Bounds from concavity in the Kondo lattice model on the two-leg ladder at n = 5/6

Spin-½ electrons move on an infinite one-dimensional lattice with sites A and B in each cell. Each site i also has a localized spin ½, labelled i′. Each cell's bonds, with the far end's cell offset in brackets, are of two types:
  α (legs): A–A(1), B–B(1), with t = 1
  β (rungs): A–B, with t = 0.5
Each site has three bonds.

  H = −Σ_bonds t T_ij + Σ_sites J_K S_i·S_i′,

with T_ij = Σ_σ (c†_iσ c_jσ + h.c.), n_i = n_i↑ + n_i↓ and S_i the spin at i. Here J_K = 2. There are n = 5/6 electrons per site, or 5/3 per cell, and e is the ground-state energy per site. Let x = 0.5 be the hopping on the β bonds. What do energy bounds at other values of x prove about w = ⟨∂H/∂x⟩ per site, in any ground state at x = 0.5?

Bounds on e and w are rounded outwards (lower ones down, upper ones up). Gaps come from the printed numbers.

Here w = −0.5⟨T_ij on β bonds⟩, averaged over equivalent terms. The ground state at x = 0.5 is a trial state at any other x, so e(x) ≤ e(0.5) + (x − 0.5)w. A lower bound at a larger x therefore limits w from below, and one at a smaller x from above.

Lower bounds come from Anderson's argument. In a symmetry-averaged state equivalent terms have equal means, so one cell of H − μ Σ n_i has the same mean as any cluster operator h with the same total coefficient for each type of term. That mean is at least the lowest level of h over all particle numbers. All sites are equivalent. The coefficients are optimized on the sites A0 B0 A1, and then on A0 B0 A1 B1 A2, there with T_ij and S_i·S_j allowed on further pairs, in 9 s a point. Sites are named by position, so B1 is site B of cell 1. Upper bounds are from matrix-product states of bond dimension up to 56. The gap between the two is given relative to the energy that the upper bound gains over uncorrelated sites, filled at random so as to minimize just the on-site terms.

At x = 0.5, with sites numbered from 1 as listed, the coefficients on three sites, at μ = −1.37, round to
  h = −2 T_13 − 0.5 T_12 + 2.58 S_1·S_1′ + 0.09 S_2·S_2′ + 1.33 S_3·S_3′ + 1.49 n_1 + 0.02 n_2 + 1.23 n_3.
With 0, 1, 2, … electrons the lowest levels are about 0.00, −1.93, −2.070, −2.070, −1.89, 0.78, 5.48. The proved minimum gives e ≥ [−2.0704 − 1.37 × 5/3]/2 ≥ −2.177.

At x = 1, the coefficients on three sites, at μ = −1.07, round to
  h = −2 T_13 − T_12 + 3.09 S_1·S_1′ + 0.13 S_2·S_2′ + 0.78 S_3·S_3′ + 1.39 n_1 − 0.04 n_2 + 0.79 n_3.
The levels are about 0.00, −2.55, −3.010, −3.007, −2.78, −0.61, 4.28. The proved minimum gives e ≥ [−3.0096 − 1.07 × 5/3]/2 ≥ −2.397. A separate certificate, not shown, has less rounded coefficients, and its own minimum over all particle numbers gives −2.396.

The table's other lower bounds, including all those on 5 sites, come from separate certificates that are not shown. Unless stated otherwise, what follows uses the better lower bound in each row.
x | lower bound, 3 sites | lower bound, 5 sites | upper bound | uncorrelated sites | gap
0 | −2.063 | −1.805 | – | – | –
0.125 | −2.081 | −1.812 | – | – | –
0.25 | −2.105 | −1.826 | −1.700 | −1.250 | 28%
0.375 | −2.137 | −1.845 | – | – | –
0.5 | −2.177 | −1.868 | −1.733 | −1.250 | 28%
0.75 | −2.278 | −1.926 | – | – | –
1 | −2.396 | −1.999 | −1.850 | −1.250 | 25%
1.5 | −2.666 | −2.191 | – | – | –
2 | −2.971 | −2.438 | – | – | –

The chords from x = 0.5 are:
  to 0: w ≤ (−1.733 + 1.805)/0.5 ≤ 0.144
  to 0.125: w ≤ (−1.733 + 1.812)/0.375 ≤ 0.211
  to 0.25: w ≤ (−1.733 + 1.826)/0.25 ≤ 0.372
  to 0.375: w ≤ (−1.733 + 1.845)/0.125 ≤ 0.896
  to 0.75: w ≥ (−1.926 + 1.733)/0.25 ≥ −0.772
  to 1: w ≥ (−1.999 + 1.733)/0.5 ≥ −0.532
  to 1.5: w ≥ (−2.191 + 1.733) ≥ −0.458
  to 2: w ≥ (−2.438 + 1.733)/1.5 ≥ −0.470
So −0.458 ≤ w ≤ 0.144, from x = 1.5 and 0. The trial state has −0.168 (uncertified). With three sites the range is −0.826 to 0.660. The short chord to 0.75 is not the best, and over so small a step the gap 0.135 amounts to 0.54 in w.

At x = 0.25 the best chords go to 1.5 and 0: w ≥ (−2.191 + 1.700)/1.25 ≥ −0.393 and w ≤ (−1.700 + 1.805)/0.25 ≤ 0.420, against −0.097 in the trial state.
At x = 1 the best chords go to 2 and 0: w ≥ (−2.438 + 1.850) ≥ −0.588 and w ≤ (−1.850 + 1.805) ≤ −0.045, against −0.299 in the trial state.
These two ranges overlap, so they do not prove that w changes at all. Concavity also fills in the table: e(0.625) is at least the average of −1.868 and −1.926, so at least −1.897, and at most −1.733 + 0.125 × (0.144) ≤ −1.715.